Gap of a valence-bond solid of spins 5/2 and 4

An infinite chain repeats the sites A, B, C, of spins 5/2, 5/2, 4. H = Σhᵢ has P(5) on AB, P(7/2) + 3P(9/2) + 9P(11/2) + 27P(13/2) on BC and P(7/2) + 3P(9/2) + 9P(11/2) + 27P(13/2) on CA, where P(J) projects two neighbours on total spin J. Bound the bulk gap Δ.

All bounds are rounded outwards (lower ones down, upper ones up). The percentage width comes from the printed bounds, as does the percentage after “at least”, which is rounded down.

The ground state Ω has n = 1, 4, 4 spin-½ singlets on AB, BC, CA, which caps J at 4, 5/2, 5/2, and is unique by the AKLT argument. With x = Sᵢ·Sᵢ₊₁:
AB: J = 0, 1, 2, 3, 4, 5 has x = −35/4, −31/4, −23/4, −11/4, 5/4, 25/4
BC, CA: J = 3/2, 5/2, 7/2, 9/2, 11/2, 13/2 has x = −25/2, −10, −13/2, −2, 7/2, 10, so h = −(2x + 25)(x + 10)(448x³ − 9850x² − 24469x − 1164254)/64864800

Upper bounds. The single mode ΣuᵢSᵢᶻΩ is orthogonal to Ω. Sᵢᶻ raises a bond's total spin J by at most 1, so the bond costs K|uᵢ − uᵢ₊₁|², with K the product of the top J's probability, the mean squared matrix element and the first penalty. Correlations are ⟨SᵢᶻSⱼᶻ⟩ = (Sᵢ+1)(Sⱼ+1)/3 times −n/(n+2) for each bond between.
bond | J: probability | squared element | K | −n/(n+2)
AB | 0: 1/15, 1: 14/75, 2: 4/15, 3: 7/25, 4: 1/5 | 4 → 5: 55/108 | 11/108 | −1/3
BC | 3/2: 2/3, 5/2: 1/3 | 5/2 → 7/2: 110/63 | 110/189 | −2/3
CA | 3/2: 2/3, 5/2: 1/3 | 5/2 → 7/2: 110/63 | 110/189 | −2/3
For uᵢ = (−1)ⁱ a cell has energy 319/63 and squared norm 1151/23, so Δ ≤ 0.102. Multiplying uᵢ by 1, 1, 0 on A, B, C changes these to 11/7 and 371/23, so Δ ≤ 0.0975. Optimizing a plane wave that alters Ω's matrix-product tensors on 1, 2 sites (33, 181 parameters, 0.2 s) gives Δ ≤ 0.0974, 0.0725 at a phase per cell of π. On 1 site, waves with Sᶻ = 0, 1, 2 give 0.0974, 0.0974, 0.312.

On three sites the penalized spins of the two bonds overlap by 6j symbols. The lowest sectors of h₁ + h₂ with several states in which both bonds can be penalized:
sites | total spin | bond spins | overlaps | least nonzero level
ABC | 2 | 5 × 7/2,9/2 | [[√35/21,√7/42]] | 252E³ − 1260E² + 1741E − 693 = 0, E = 0.7157
ABC | 3 | 5 × 7/2,9/2,11/2 | [[2√26/21,5√286/462,1/√924]] | 0.4933
ABC | 4 | 5 × 7/2,9/2,11/2,13/2 | [[10√2002/693,5√10010/1386,5√3003/2574,√286/1287]] | 0.2721
ABC | 5 | 5 × 7/2,9/2,11/2,13/2 | [[5√1001/231,5√55/66,5√429/429,1/√429]] | 0.09475
BCA | 1 | 7/2 × 7/2 | [[10/21]] | 11/21
BCA | 2 | 7/2,9/2 × 7/2,9/2 | [[2/3,4√5/21], [4√5/21,5/42]] | (294E² − 875E + 99)(294E² − 1477E + 1485) = 0, E = 0.1178
BCA | 3 | 7/2,9/2,11/2 × 7/2,9/2,11/2 | [[1/21,46√11/231,√6006/231], [46√11/231,191/462,√546/231], [√6006/231,√546/231,1/66]] | (6468E² − 74872E + 149523)(6468E³ − 93296E² + 324411E − 163350) = 0, E = 0.6041
BCA | 4 | 7/2,9/2,11/2,13/2 × 7/2,9/2,11/2,13/2 | [[−283/495,334√5/3465,131√6/495,8√7/99], [334√5/3465,907/1386,31√30/495,√35/99], [131√6/495,31√30/495,391/4290,2√42/1287], [8√7/99,√35/99,2√42/1287,1/1287]] | 1.690
CAB has the same least levels as ABC.
Over all sectors, listed or not, the nonzero levels are at least 0.0947 on ABC and CAB; 0.1178 on BCA. As H² ≥ Σ(hᵢ + hᵢ₊₁)² − Σhᵢ², and h² is at most its largest weight times h, H² ≥ γH holds with γ, set by BC, equal to 0.0947 + 0.1178 − 27, which is not positive.

Lower bounds. Let εₘ be the least nonzero level of m consecutive terms with open ends. Terms more than 1 apart commute, so their products are ≥ 0, and ‖h‖ ≤ 27. Squaring the block and adding its translates, as Knabe did, then gives Δ ≥ (mεₘ − 27)/(m − 1), which no length below makes positive. More flexibly, a semidefinite program makes Σᵢⱼhᵢhⱼ/(m − |i − j|) − γΣhᵢ/m + Y⊗1 − 1⊗Y ≥ 0 on the block, where Y acts on the excited states of m − 1 terms, within each total spin. Over all translates Y cancels and only distant products are missing, so H² ≥ γH and Δ ≥ γ.
m | largest matrix | εₘ ≥ | its total spin and sites | unknowns in Y | γ | seconds
2 | 6 | 0.0947 | 5, ABC | 9 | fails (≈ −0.98) | 0.1
3 | 33 | 0.0882 | 2, CABC | 222 | fails (≈ −0.070) | 0.7
4 | 176 | 0.0778 | 5, ABCAB | 7163 | 0.0614 | 85

What mattered at m = 4. Each version of that inequality is limited by a worst block state (uncertified), whose products at distance 0, 1, … add up to about the best γ, in units of its energy. With Y = 0 it has 19, 31, 31, 19% of its energy on successive terms (averaged over degenerate states), whereas Y forces equal shares, on average over where the block starts.
version | % of its energy in the leading parts of h | products by distance | γ
Y = 0 | BC(7/2): 35, CA(7/2): 35, AB(5): 22, BC(9/2): 4, the rest: 4 | 1.150, −1.495, 0.158, 0.002 | none
no products beyond distance 1 | AB(5): 32, BC(7/2): 28, CA(7/2): 28, BC(9/2): 6, the rest: 6 | 1.240, −1.538 | none
full | BC(7/2): 34, CA(7/2): 34, AB(5): 27, BC(9/2): 2, the rest: 3 | 1.1102, −1.2305, 0.1785, 0.0032 | 0.0614

So 0.0614 ≤ Δ ≤ 0.0725, a width of 15% of the upper bound. The bound from the best explicit u above is too high by at least 34%.